Ground-state positivity for ten Pauli strings on five qubits

Each site has a spin ½ with Pauli matrices X, Y, Z, and a string is a product of these. Without a trial state, bound ⟨O⟩ from below in every ground state, for
  H = −2Z₂ − 3Z₄ + 3Z₅ − X₁X₂ − Z₁X₃ − 3Z₁Z₅ + 4X₂X₃ + X₂Z₅ − 2X₂Y₅ − 2Z₂Z₄Y₅
    O = X₁X₂

Lower bounds are rounded down. Percentages come from the rounded numbers as printed.

No operator A can lower a ground state's energy E₀, so ⟨A†[H, A]⟩ = ⟨A†(H − E₀)A⟩ ≥ 0. Write Re for the Hermitian part. Squares have nonnegative means in any state. Take
  A₁ = 6Z₁ − iY₁X₂
    [H, A₁] = −4Y₁Y₂ + 12iY₁X₂ − 2Z₁ + 2X₁X₂X₃ + 6X₁X₂Z₅ − 4Y₁Y₂Z₄Y₅
    Re(A₁†[H, A₁]) = −24 + 4Z₂ + 74X₁X₂ + 2Z₁X₃ + 6Z₁Z₅ + 4Z₂Z₄Y₅
  A₂ = 4Z₁ − iY₁X₂ − 3Z₅ − 2Z₁Z₂Z₄Y₅
    A₂†A₂ = 30 − 8X₁X₂ − 24Z₁Z₅ − 16Z₂Z₄Y₅
Let W = 4Re(A₁†[H, A₁]) + A₂†A₂, and compare it with O term by term:
operator | coefficient in W | in 288·O
X₁X₂ | 4·74 − 8 = 288 | 288
Z₂ | 4·4 = 16 | 0
Z₁X₃ | 4·2 = 8 | 0
Z₁Z₅ | 4·6 − 24 = 0 | 0
Z₂Z₄Y₅ | 4·4 − 16 = 0 | 0
1 | 4·(−24) + 30 = −66 | 0
So 288·O = W + 66 − 16Z₂ − 8Z₁X₃. As ⟨W⟩ ≥ 0 and no string's mean exceeds 1 in size, ⟨O⟩ ≥ (66 − 16 − 8)/288 = 7/48 ≥ 0.1458.

Numerically (uncertified) the mean is 0.235, of which the bound proves 62%.